Stability against breakup of charges (+2, +1, −1, −1, −1) of masses (3, 1, 1, 1, 1)

Five point charges move in continuous three-dimensional space, with H = Σ pᵢ²/2mᵢ + Σᵢ<ⱼ qᵢqⱼ/rᵢⱼ and ħ = 1. Particles 1 to 5 have charges +2, +1, −1, −1, −1 and masses 3, 1, 1, 1, 1. E is the bottom of the spectrum, at zero total momentum. No exclusion principle is imposed, as if identical particles were bosons or all had different internal states. Labels such as 13 name groups of particles. Is there a bound state, and by how much?

All bounds are rounded outwards (lower ones down, upper ones up), with T and the required −V rounded up. Percentages come from the printed numbers and, except the first trial function's, are rounded down.

By the HVZ theorem the continuum starts at the lowest breakup into two fragments. A trial energy proves binding only against lower bounds on those. A fragment with no attraction counts as 0, and a pair with attraction −g/r and ν = 1/mᵢ + 1/mⱼ has −g²/(2ν). Triples are bounded below by a verified local energy (Barta) or by their pairs, and quadruples by a splitting into triples. Upper bounds come from Gaussians or from their own breakups. Rounded outwards:
13, 14, 15: g = 2, ν = 4/3, energy −1.5
23, 24, 25: g = 1, ν = 2, energy −0.25
123, 124, 125: [−1.50240, −1.50000], not shown to be below its pair 13
134, 135, 145: [−2.17352, −2.16932], at least 44% below its pair 13
234, 235, 245: [−0.26380, −0.26200], at least 4.8% below its pair 23
1234, 1235, 1245: [−2.19958, −2.16932]
1345: [−2.37082, −2.26619]
2345: [−0.37552, −0.26200]

The breakups, up to symmetry, are:
fragments | their charges | energy
134 + 25 | 0, 0 | [−2.42352, −2.41932]
1345 + 2 | −1, +1 | [−2.37082, −2.26619]
1234 + 5 | +1, −1 | [−2.19958, −2.16932]
234 + 15 | −1, +1 | [−1.76380, −1.76200]
123 + 45 | +2, −2 | [−1.50240, −1.50000]
2345 + 1 | −2, +2 | [−0.37552, −0.26200]
345 + 12 | −3, +3 | 0
The lowest is 134 + 25.

A first trial function is exp(−Σ aᵢⱼrᵢⱼ²), with a₁₃ = a₁₄ = a₁₅ = 0.27, a₂₃ = a₂₄ = a₂₅ = 0.021 and the rest zero. Its kinetic energy is (3/2)Σaν ≈ (3/2)(3 × 0.27 × 4/3 + 3 × 0.021 × 2) ≈ 1.809. Each ⟨1/r⟩ is √(8/(πΩ)), where Ω is the pair's resistance in a network of conductances aᵢⱼ: Ω₁₂ = 17.11, Ω₁₃ = Ω₁₄ = Ω₁₅ = 3.526, Ω₂₃ = Ω₂₄ = Ω₂₅ = 18.16, Ω₃₄ = Ω₃₅ = Ω₄₅ = 6.873. The potential energy is 2 × 0.3858 − 6 × 0.8498 − 3 × 0.3745 + 3 × 0.6087 ≈ −3.625. The total, about −1.816, is 25% short of −2.42352.

Sums of such Gaussians, symmetrized and with every aᵢⱼ locally optimized as a random search adds terms, under a growing cap on their widths, give in ball arithmetic the upper bounds U. Margins are relative, and rounded down.
Gaussians | U | margin below −2.42352 | below −2.41932 (no proof) | seconds
1 | −2.219 | −8.44% | −8.29% | 0.03
4 | −2.466 | 1.75% | 1.92% | 0.1
12 | −2.522 | 4.06% | 4.24% | 0.9
35 | −2.53544 | 4.61% | 4.79% | 2.6
100 | −2.53812 | 4.72% | 4.91% | 8.7
300 | −2.53847 | 4.74% | 4.92% | 51

U first passes −2.42352 with four Gaussians. The system is bound, by at least 0.114. A separate splitting of H into triples gives E ≥ −2.9839, so the binding energy is at most 0.565.

In the last trial state (⟨1/r⟩ is rounded so as to raise the energy, and ⟨r⟩ is uncertified):
pairs | qᵢqⱼ | ⟨1/r⟩ | ⟨r⟩ | ⟨r⟩ of the pair alone
12 | +2 | 0.38895 | 3.25 | –
13, 14, 15 | −2 | 1.0453 | 1.64 | 1.00
23, 24, 25 | −1 | 0.42873 | 3.24 | 3.00
34, 35, 45 | +1 | 0.56777 | 2.44 | –
Its potential energy is thus V ≤ −5.0767, and its kinetic energy is found to be T ≤ 1.6913/m₁ + 0.14427/m₂ + 0.61015/m₃ + 0.61015/m₄ + 0.61015/m₅. For other masses the same state, best dilated, gives E ≤ −V²/(4T). That proves binding if it's below each breakup whose fragments don't have opposite charges, since a 1/r tail binds any that do. For a fragment of three or more, lighter particles keep the lower bound, and ones f times as heavy at worst multiply it by f. For example:
change | T | E ≤ | those breakups ≥ | verdict
m₁ × 0.8 | 2.6795 | −2.4046 | −2.4236 (134 + 25) | undecided
m₁ × 1.25 | 2.4258 | −2.6561 | −2.9669 (134 + 25) | undecided
m₂ × 0.8 | 2.5746 | −2.5026 | −2.3958 (134 + 25) | bound
m₂ × 1.25 | 2.5097 | −2.5673 | −2.4513 (134 + 25) | bound
m₃ × 0.8 | 2.6911 | −2.3942 | −2.4236 (134 + 25) | undecided
m₃ × 1.25 | 2.4165 | −2.6663 | −2.9669 (134 + 25) | undecided
m₃, m₄ and m₅ × 0.8 | 2.9961 | −2.1505 | −2.3958 (134 + 25) | undecided
m₃, m₄ and m₅ × 1.25 | 2.1724 | −2.9659 | −2.9947 (134 + 25) | undecided
At the original masses it's enough that −V ≥ 4.9607 > √(4 × 2.5385 × 2.42352). The repulsions add up to at most 2.482 and can only raise thresholds, so they could all be 4.6% stronger.